A strict-correlation bound on the ground state of four electrons hopping on 11 sites of a square lattice

A finite lattice model has four spin-½ electrons, at most two per site. The sites are A (2,0), B (3,0), C (1,1), D (2,1), E (3,1), F (0,2), G (1,2), H (2,2), J (3,2), K (2,3), L (3,3):

      A B
    C D E
  F G H J
      K L

The softened Coulomb pair energy 240/(r + 1) is rounded to w = 120, 99, 80, 74, 63, 60, 58, 52 at squared distances r² = 1, 2, 4, 5, 8, 9, 10, 13. A pair on one site has w = 240. A uniform field, adding 24 per unit of the first coordinate, gives the rounded site energies v = A 48, B 72, C 24, D 48, E 72, F 0, G 24, H 48, J 72, K 48, L 72. With n_i counting the particles on site i, the Hamiltonian is Ĥ = T + Σ v_i n_i + W, where W is the total repulsion and T hops with amplitude −t = −5 along the bonds AB, AD, BE, CD, CG, DE, DH, EJ, FG, GH, HJ, HK, JL, KL. E₀ is its lowest eigenvalue.

Bounds are rounded outwards (lower ones down, upper ones up). Gaps come from the printed numbers.

The pair energies are
    A   B   C   D   E   F   G   H   J   K   L
A 240 120  99 120  99  63  74  80  74  60  58
B     240  74  99 120  52  63  74  80  58  60
C         240 120  80  99 120  99  74  74  63
D             240 120  74  99 120  99  80  74
E                 240  58  74  99 120  74  80
F                     240 120  80  60  74  58
G                         240 120  80  99  74
H                             240 120 120  99
J                                 240  99 120
K                                     240 120
L                                         240

Upper bounds. Without hopping, the best configuration (list of occupied sites) is BCFL, with repulsion 74 + 52 + 60 + 99 + 63 + 58 = 406 and site energy 168, so E₀ ≤ 574. A trial vector from diagonalizing 3025 states of least |S_z| gives E₀ ≤ 564.00, with ⟨n⟩ = A 0.14, B 0.84, C 0.93, D 0.02, E 0.02, F 1.00, G 0.05, H 0.01, J 0.01, K 0.39, L 0.59. Gaps are relative to the 10.00 that hopping gains.

Lower bounds. For any potential u, Ĥ = (T + Σ (v_i + u_i) n_i) + (W − Σ u_i n_i). The first part describes free fermions, and is at least the sum of its lowest filled levels, which are rounded down here. The second is classical, and is at least its minimum over the 880 configurations.
1. Take u = 0. The filled levels sum to −2·1.07 + 2·18.54 = 34.94. The classical minimum is 406, at BCFL. So E₀ ≥ 440.94 (gap 1231%).
2. Take u = −v, which leaves bare hopping. The filled levels sum to −2·14.35 − 2·8.48 = −45.66. The classical minimum is 406 + 168 = 574, at BCFL. So E₀ ≥ 528.34 (gap 357%).
3. Take the mean field of the trial occupations, Σ_{j≠i} w_ij ⟨n_j⟩ + 120⟨n_i⟩, rounded and shifted: u = (38, 4, 62, 70, 32, 36, 87, 61, 25, 26, 0). The filled levels sum to 2·35.66 + 2·67.01 = 205.34. The classical minimum is 471 − 186 = 285, at AFGJ. So E₀ ≥ 490.34 (gap 737%).
4. Maximize over u, which is Kohn–Sham theory with the strictly correlated functional, and round: u = (26.5, 0, 47, 53, 17.5, 69, 61.5, 52.5, 19.5, 25.5, 0.5). The filled levels sum to 2·66.16 + 2·67.03 = 266.38. The classical minimum is 428 − 138.5 = 289.5, at AEFK (tied with AFGL, AFHL, AFJK, BCFK, BCFL and BDFK). So E₀ ≥ 555.88 (gap 81%).

Before u is rounded, mixtures of the free ground states and of the classical minima share one density, A 0.38, B 0.62, C 0.57, D 0.05, E 0.06, F 1.00, G 0.24, H 0.03, J 0.05, K 0.43, L 0.57 (uncertified). The gap of 8.12 has two sources: the trial vector lies 5.69 above step 4's sum of levels and 2.43 above its classical minimum. Eight of the vector's likeliest configurations are
configuration | repulsion W | Σu | W − Σu above its minimum | probability
BCFL | 74 + 52 + 60 + 99 + 63 + 58 = 406 | 116.5 | 0 | 0.451
BCFK | 74 + 52 + 58 + 99 + 74 + 74 = 431 | 141.5 | 0 | 0.320
ACFL | 99 + 63 + 58 + 99 + 63 + 58 = 440 | 143 | 7.5 | 0.077
ACFK | 99 + 63 + 60 + 99 + 74 + 74 = 469 | 168 | 11.5 | 0.038
BFGL | 52 + 63 + 60 + 120 + 58 + 74 = 427 | 131 | 6.5 | 0.024
CEFL | 80 + 99 + 63 + 58 + 80 + 58 = 438 | 134 | 14.5 | 0.010
AFGL | 63 + 74 + 58 + 120 + 58 + 74 = 447 | 157.5 | 0 | 0.010
BDFL | 99 + 52 + 60 + 74 + 74 + 58 = 417 | 122.5 | 5 | 0.0099

Changing the hopping, with u optimized anew and each gap relative to that hopping's gain:
t | E₀ ≥, with u = 0 | E₀ ≥, best u | E₀ ≤ | gap
2 | 449.5 | 569.83 | 571.52 | 68%
5 | 440.9 | 555.88 | 564.00 | 81%
8 | 430.2 | 538.11 | 553.22 | 73%
20 | 365.1 | 454.01 | 488.49 | 40%
80 | −136.9 | −39.94 | 19.71 | 11%
200 | −1214.3 | −1112.17 | −1033.77 | 4.9%